Casimir bounds for Cr₈V₆ as a sawtooth ring of 7 triangles

Sites 1, 3, 4, 6, 7, 11, 12, 14 are Cr³⁺ (s = 3/2); sites 2, 5, 8, 9, 10, 13 are V⁴⁺ (s = 1/2). H = Σ J Sᵢ·Sⱼ over 21 bonds (model values, cm⁻¹):
J = 30 on 1–2, 1–13, 2–3, 3–5, 4–5, 5–6, 5–7, 7–8, 7–9, 9–11, 10–11, 11–13, 12–13, 13–14
J = 20 on 8–9, 9–10
J = 12 on 1–14, 3–4, 6–7, 11–12
J = 6 on 1–3
Bound E₀, the lowest of its 4,194,304 energies, by splitting H into solvable pieces.

Bounds are rounded outwards (lower ones down, upper ones up). Gaps, the slack and its shares come from the printed numbers.

If H is a sum of pieces, E₀ is at least the sum of their lowest eigenvalues. S(A) sums the spins on the sites A, so S(A)² = Σ s(s+1) + 2Σ Sᵢ·Sⱼ. Two such spins of sizes a and b, coupled to c (written a ⊗ b → c), have S(A)·S(B) = [c(c+1) − a(a+1) − b(b+1)]/2. Images are under (1 3)(4 14)(5 13)(6 12)(7 11)(8 10).

Minimizing each bond, E₀ ≥ −14×30×(1/2)×(3/2 + 1) − 6×(3/2)×(3/2 + 1) − 4×12×(3/2)×(3/2 + 1) − 2×20×(1/2)×(1/2 + 1) = −757.5. That would need S₁·S(2,3,13,14) = −2×1.25 − 2×3.75 = −10, below its minimum −7.5.

A star is a site with some of its neighbours. A linear program shares the couplings among stars:
  30 S₅·S(3,4,6,7) ≥ −30×(1/2)×(6 + 1) = −105; likewise S₁₃·S(1,11,12,14)
  18 S₉·S(7,8,10,11) ≥ −18×(1/2)×(4 + 1) = −45
  3 S₁·S(2,3,14) ≥ −3×(3/2)×(7/2 + 1) = −20.25; likewise S₃·S(1,2,4)
  12 S₇·S(6,8,9) ≥ −12×(3/2)×(5/2 + 1) = −63; likewise S₁₁·S(9,10,12)
  9 S₁·S(2,14) ≥ −9×(3/2)×(2 + 1) = −40.5; likewise S₃·S(2,4)
  18 S₂·S(1,3) ≥ −18×(1/2)×(3 + 1) = −36
  2 S₈·S(7,9) ≥ −2×(1/2)×(2 + 1) = −3; likewise S₁₀·S(9,11)
  16 S₇·S₈ ≥ −16×(1/2)×(3/2 + 1) = −20; likewise S₁₀·S₁₁
Pairs in several pieces get their full J: 18 + 9 + 3 = 30 on 1–2; 2×3 = 6 on 1–3; 9 + 3 = 12 on 1–14; 16 + 12 + 2 = 30 on 7–8; 18 + 12 = 30 on 7–9; 18 + 2 = 20 on 8–9 (and pairs equivalent by symmetry). So E₀ ≥ −2×105 − 45 − 2×20.25 − 2×63 − 2×40.5 − 36 − 2×3 − 2×20 = −584.5. No weights do better: ⟨Sᵢ·Sⱼ⟩ = −1 on 1–2, 2–3, 7–9, 9–11; −2.25 on 1–3; −0.75 on 1–13, 3–5, 4–5, 5–7, 11–13, 13–14; −3.5 on 1–14, 3–4; −1.25 on 5–6, 7–8, 10–11, 12–13; −3 on 6–7, 11–12; −0.25 on 8–9, 9–10 obeys all such inequalities at this energy. But it makes S(1,13,14)² = 8.25 + 2×(−2×0.75 − 3.5) = −1.75, below its minimum 0.75.

Adding triangles:
  18 S₅·S(3,4,6,7) ≥ −18×(1/2)×(6 + 1) = −63; likewise S₁₃·S(1,11,12,14)
  3 S(1,2,3)² ≥ 3×(1/2)×(3/2) = 2.25
  6 S(1,13,14)² ≥ 6×(1/2)×(3/2) = 4.5; likewise S(3,4,5)²
  24 S₂·S(1,3) ≥ −24×(1/2)×(3 + 1) = −48
  6 S(5,6,7)² ≥ 6×(1/2)×(3/2) = 4.5; likewise S(11,12,13)²
  10 S(7,8,9)² ≥ 10×(1/2)×(3/2) = 7.5; likewise S(9,10,11)²
  10 S₉·S(7,11) ≥ −10×(1/2)×(3 + 1) = −20
  10 S₇·S₈ ≥ −10×(1/2)×(3/2 + 1) = −12.5; likewise S₁₀·S₁₁
Pairs in several pieces get their full J: 24 + 6 = 30 on 1–2; 18 + 12 = 30 on 1–13, 4–5, 5–6, 5–7; 20 + 10 = 30 on 7–8, 7–9 (and pairs equivalent by symmetry). Subtract the squares' s(s+1) terms, 67×0.75 + 74×3.75 = 327.75. So E₀ ≥ −2×63 + 2.25 + 2×4.5 − 48 + 2×4.5 + 2×7.5 − 20 − 2×12.5 − 327.75 = −511.5.

S(A)², S(B)² and S(A)·S(B) commute, so mixed pieces are solvable too, bonded or not:
  −3.3 S(1,14)·S(11,12,13) + 0.8 S(1,14)² + 1.9 S(11,12,13)² is least at 1 ⊗ 1/2 → 3/2: −3.3×0.5 + 0.8×2 + 1.9×0.75 = 1.375 [2 images]
  29.5 S₅·S(3,4,6,7) + 3.3 S(3,4,6,7)² is least at 1/2 ⊗ 2 → 3/2: 29.5×(−1.5) + 3.3×6 = −24.45 [2 images]
  −3.3 S(6,7)·S(3,4,5) + 0.8 S(6,7)² + 1.9 S(3,4,5)² is least at 1 ⊗ 1/2 → 3/2: −3.3×0.5 + 0.8×2 + 1.9×0.75 = 1.375 [2 images]
  −1.7 S(7,8)·S(9,10,11) + 12.65 S(7,8)² + 0.65 S(9,10,11)² is least at 1 ⊗ 1/2 → 3/2: −1.7×0.5 + 12.65×2 + 0.65×0.75 = 24.9375 [2 images]
  20.4 S₉·S(7,8,10,11) + 1.7 S(7,8,10,11)² is least at 1/2 ⊗ 3 → 5/2: 20.4×(−2) + 1.7×12 = −20.4
  30 S₂·S(1,3) + 3 S(1,3)² is least at 1/2 ⊗ 2 → 3/2: 30×(−1.5) + 3×6 = −27
  10 S₉·S(7,11) ≥ −10×(1/2)×(3 + 1) = −20
Pairs in several pieces get their full J: 6.6 − 2×3.3 = 0 on 1–11, 1–12, 4–6, 4–7; 29.5 + 3.8 − 3.3 = 30 on 1–13, 4–5, 5–6, 5–7; 6.6 + 3.8 + 1.6 = 12 on 1–14, 6–7; 25.3 + 3.4 + 1.3 = 30 on 7–8; 20.4 + 10 + 1.3 − 1.7 = 30 on 7–9; 3.4 − 2×1.7 = 0 on 7–10, 7–11, 8–10; 20.4 + 1.3 − 1.7 = 20 on 8–9 (and pairs equivalent by symmetry). Subtract the squares' s(s+1) terms, 84×3.75 + 38.9×0.75 = 344.175. So E₀ ≥ 2×1.375 − 2×24.45 + 2×1.375 + 2×24.9375 − 20.4 − 27 − 20 − 344.175 = −405.1.

Any state's mean energy bounds E₀ from above. A collinear state with 2, 4, 7, 11, 14 down frustrates 1–3, 1–13, 3–5, 5–6, 8–9, 9–10, 12–13 and gives −4×27 − 10×22.5 + 2×5 + 13.5 + 4×22.5 = −219.5. In a coupled state Sᵢ acts as gᵢS(A) (projection theorem), with g = 1 at first. Joining A to B adds the energy K times the product S(A)·S(B), where K = Σ J gᵢgⱼ over the bonds between them:
  Align S(2,4) to 2: g = 1/4 for s = 1/2 and 3/4 for s = 3/2.
  S₁₀ with S₁₁, 1/2 ⊗ 3/2 → 1: product (2 − 0.75 − 3.75)/2 = −1.25, K = 30, energy −37.5; g scales by (0.75 − 1.25)/2 = −1/4 and 5/4.
  S(2,4) with S₃, 2 ⊗ 3/2 → 1/2: product (0.75 − 6 − 3.75)/2 = −4.5, K = 30×(1/4) + 12×(3/4) = 16.5, energy −74.25; g scales by (6 − 4.5)/0.75 = 2 and −1.
  S₁ with S(2,3,4), 3/2 ⊗ 1/2 → 1: product (2 − 3.75 − 0.75)/2 = −1.25, K = 30×(1/2) + 6×(−1) = 9, energy −11.25; g scales by (3.75 − 1.25)/2 = 5/4 and −1/4.
  S₅ with S₆, 1/2 ⊗ 3/2 → 1: product (2 − 0.75 − 3.75)/2 = −1.25, K = 30, energy −37.5; g scales by (0.75 − 1.25)/2 = −1/4 and 5/4.
  S(1,2,3,4) with S₁₄, 1 ⊗ 3/2 → 1/2: product (0.75 − 2 − 3.75)/2 = −2.5, K = 12×(5/4) = 15, energy −37.5; g scales by (2 − 2.5)/0.75 = −2/3 and 5/3.
  S₇ with S₈, 3/2 ⊗ 1/2 → 1: product (2 − 3.75 − 0.75)/2 = −1.25, K = 30, energy −37.5; g scales by (3.75 − 1.25)/2 = 5/4 and −1/4.
  S(7,8) with S(10,11), 1 ⊗ 1 → 2: product (6 − 2 − 2)/2 = 1, K = 0, energy 0; g scales by 1/2 and 1/2.
  S(5,6) with S(7,8,10,11), 1 ⊗ 2 → 1: product (2 − 2 − 6)/2 = −3, K = 30×(−1/4)×(5/8) + 12×(5/8)×(5/4) = 4.6875, energy −14.0625; g scales by (2 − 3)/2 = −1/2 and 3/2.
  S(5,6,7,8,10,11) with S₉, 1 ⊗ 1/2 → 1/2: product (0.75 − 2 − 0.75)/2 = −1, K = 2×30×(15/16) + 2×20×(−3/16) = 48.75, energy −48.75; g scales by (2 − 1)/0.75 = 4/3 and −1/3.
  S(5…11) with S₁₂, 1/2 ⊗ 3/2 → 1: product (2 − 0.75 − 3.75)/2 = −1.25, K = 12×(5/4) = 15, energy −18.75; g scales by (0.75 − 1.25)/2 = −1/4 and 5/4.
  S(1,2,3,4,14) with S(5…12), 1/2 ⊗ 1 → 3/2: product (3.75 − 0.75 − 2)/2 = 0.5, K = 30×(−1/6)×(−1/24) + 30×(−1/24)×(1/4) = −5/48, energy −5/96; g scales by (0.75 + 0.5)/3.75 = 1/3 and 2/3.
  S(1…12,14) with S₁₃, 3/2 ⊗ 1/2 → 1: product (2 − 3.75 − 0.75)/2 = −1.25, K = 30×(−5/18) + 30×(−5/24) + 30×(5/6) + 30×(5/9) = 325/12, energy −1625/48.
So E₀ ≤ −4×37.5 − 74.25 − 11.25 − 14.0625 − 48.75 − 18.75 − 5/96 − 1625/48 = −11231/32, with S = 1.

method | certified E₀ | relative gap to −375.68
21 bonds | ≥ −757.50 | 102%
+ 84 stars | ≥ −584.50 | 56%
+ 7 triangles | ≥ −511.50 | 36%
11 pieces as above | ≥ −405.10 | 7.8%
best mixed pieces found on pairs, ≤ 6 connected sites, stars or bicliques (0.8 s) | ≥ −404.97 | 7.8%
SDP, ⟨O†O⟩ ≥ 0 for O linear in the spins (49 moments, <0.1 s) | ≥ −541.87 | 44%
SDP, O quadratic (1904 moments, 3 s) | ≥ −387.42 | 3.1%
collinear | ≤ −219.50 | 42%
coupled | ≤ −350.96 | 6.6%
matrix-product state (80 multiplets kept, S = 2, 3 s) | ≤ −375.68 | 0

Uncertified ⟨Sᵢ·Sⱼ⟩, averaged over images, in the matrix-product state (coupled state in brackets): −0.86 (−0.88) on 1–2, 0.82 (1.25) on 1–3, −0.19 (0.18) on 1–13, −2.80 (−3.25) on 1–14, −0.53 (−0.35) on 4–5, −0.64 (−1.15) on 5–6, 0.01 (0.36) on 5–7, −2.53 (−1.95) on 6–7, −1.22 (−1.25) on 7–8, −0.92 (−0.94) on 7–9, 0.20 (0.19) on 8–9. The last split's slack, −375.68 + 405.1 = 29.42, divides among its pieces by how far their means in that state (from unrounded correlations) exceed their minima:
piece | mean | minimum | share with images
−3.3 S(1,14)·S(11,12,13) + 0.8 S(1,14)² + 1.9 S(11,12,13)² | 5.33 | 1.375 | 27%
29.5 S₅·S(3,4,6,7) + 3.3 S(3,4,6,7)² | −21.14 | −24.45 | 23%
−3.3 S(6,7)·S(3,4,5) + 0.8 S(6,7)² + 1.9 S(3,4,5)² | 4.04 | 1.375 | 18%
−1.7 S(7,8)·S(9,10,11) + 12.65 S(7,8)² + 0.65 S(9,10,11)² | 26.9 | 24.9375 | 13%
30 S₂·S(1,3) + 3 S(1,3)² | −24.0 | −27 | 10%
10 S₉·S(7,11) | −18.3 | −20 | 6%
20.4 S₉·S(7,8,10,11) + 1.7 S(7,8,10,11)² | −19.48 | −20.4 | 3%